A spin glass with local fields on the square bilayer, repeating every 24 sites

The infinite square bilayer consists of the integer points (x, y, z) with z = 0 or 1, with metric R² = x² + y² + z². Spins σ = ±1 have H = −Σ J σσ′ − Σ η σ, with bonds on the pairs at R² = 1. The couplings have periods (4,0,0) and (0,3,0). A cell's sites are a (0,0,0), b (1,0,0), c (2,0,0), d (3,0,0), e (0,1,0), f (1,1,0), g (2,1,0), h (3,1,0), i (0,2,0), j (1,2,0), k (2,2,0), l (3,2,0), m (0,0,1), n (1,0,1), o (2,0,1), p (3,0,1), q (0,1,1), r (1,1,1), s (2,1,1), t (3,1,1), u (0,2,1), v (1,2,1), w (2,2,1), x (3,2,1). Two letters name a bond, which may cross into the next cell. Unless listed, J = 1 and η = 0.

Sample 1: J = −1 on ad, ai, bf, cg, dl, fg, ij, il, mp, mq, mu, nv, os, ow, pt, px, rs, sw, ux; η = −1 on c, d, p; η = 1 on i, k, q, r, s, u; η = −2 on o; η = 2 on f, m, x.
Sample 2: J = −1 on bc; η = −1 on c, o; η = 1 on g, i; η = −2 on s.
Sample 3: J = −1 on bf, co, hl, jk, os, sw; η = −1 on b, e, h, p; η = 1 on d, f, m, v, x; η = −2 on i, q; η = 2 on j, t.
Sample 4: J = −1 on jv, lx, mq, sw; η = −1 on n, o; η = 1 on i, m, q; η = 2 on d, p, u, v, x.

Bound each sample's ground-state energy per cell, E₀, over all configurations of the infinite lattice.

Per cell, E = −S + 2W, where S is the sum of the strengths |J| and |η|, and W is that sum over the broken (positive) terms. A loop with a negative product of J, or a path [a…b] with a negative product of J and its two end fields, must break one of these terms. If such loops and paths are weighted so that those through each term add to at most its strength, their total weight is at most W. Those tried here repeat no letter, paths have at most 6 terms, and loops must close in the infinite lattice.

Sample 1 has S = 77. Its shortest candidates have 3 terms ([ck], [mq], [mu], [rs], [ux]), and the best weights give W ≥ 4. Breaking ck, mq, rs, u in every cell (a single letter is a field) would pay for these, but gives abfe no break. Allowing up to 4, 5 terms (53, 180 candidates) gives 13, 15.
The certificate puts weight 1 on cdlk, dhtp, ehli, qtxu, [swx], [osrq]; 1/2 on aeqm, abfe, bfrn, bjvn, fgkj, ijvu, [dai], [fgk], [iam], [pmu], [cbjf], [cbad], [feqm], [frno], [kjiu], [muvr], [mnvr], [onmp]. So E₀ ≥ −77 + 2·15 = −47.
Setting σ = −1 only on b, c, d, i, n, o, p, u breaks ab, bj, ck, dh, ei, fg, mn, mq, nr, qu, rs, sw, uv, i, u, so W = 15 and E₀ = −47. The shortest loops and paths proved 27% of W. A ground state can break terms with spare strength only at zero density, and here these are cg, co, gh, gs, kw, lx, op, ow, px, st, vw, x.

Sample 2 has S = 66. Its shortest candidates have 3 terms ([cg], [gs]), and the best weights give W ≥ 1. Breaking g in every cell would pay for these, but gives bcgf no break. Allowing up to 4, 5 terms (8, 22 candidates) gives 2, 3.
The certificate puts weight 1 on [gs], bcgf, [cdli]. So E₀ ≥ −66 + 2·3 = −60.
Setting σ = −1 on the whole cell breaks bc, g, i, so W = 3 and E₀ = −60. The shortest loops and paths proved 33% of W.

Sample 3 has S = 77. Its shortest candidates have 3 terms ([bj], [dh], [dp], [ef], [ht], [ij], [mp], [mq], [pt], [px], [qt]), and the best weights give W ≥ 7. Breaking bj, ef, ij, mq, qt, h, p in every cell would pay for these, but gives bfrn no break. Allowing up to 4 terms (68 candidates) gives 14.
The certificate puts weight 1 on [bj], [ef], [ht], [ij], [mq], [px], [qt], bcgf, cdpo, ghlk, jkwv, nosr, stxw, [dli]. So E₀ ≥ −77 + 2·14 = −49.
Setting σ = +1 on the whole cell breaks bf, co, hl, jk, os, sw, b, e, h, i, p, q, so W = 14 and E₀ = −49. The shortest loops and paths proved 50% of W.

Sample 4 has S = 75. Its shortest candidates have 3 terms ([mn], [mq], [nv], [op]), and the best weights give W ≥ 3. Breaking mq, op, n in every cell would pay for these, but gives bjvn no break. Allowing up to 4 terms (38 candidates) gives 6.
The certificate puts weight 1 on [mq], [nv], [op], dlxp, jkwv, stxw. So E₀ ≥ −75 + 2·6 = −63.
Setting σ = +1 on the whole cell breaks jv, lx, mq, sw, n, o, so W = 6 and E₀ = −63. The shortest loops and paths proved 50% of W.

All this took 0.5 s, with the cell's loops and paths already listed.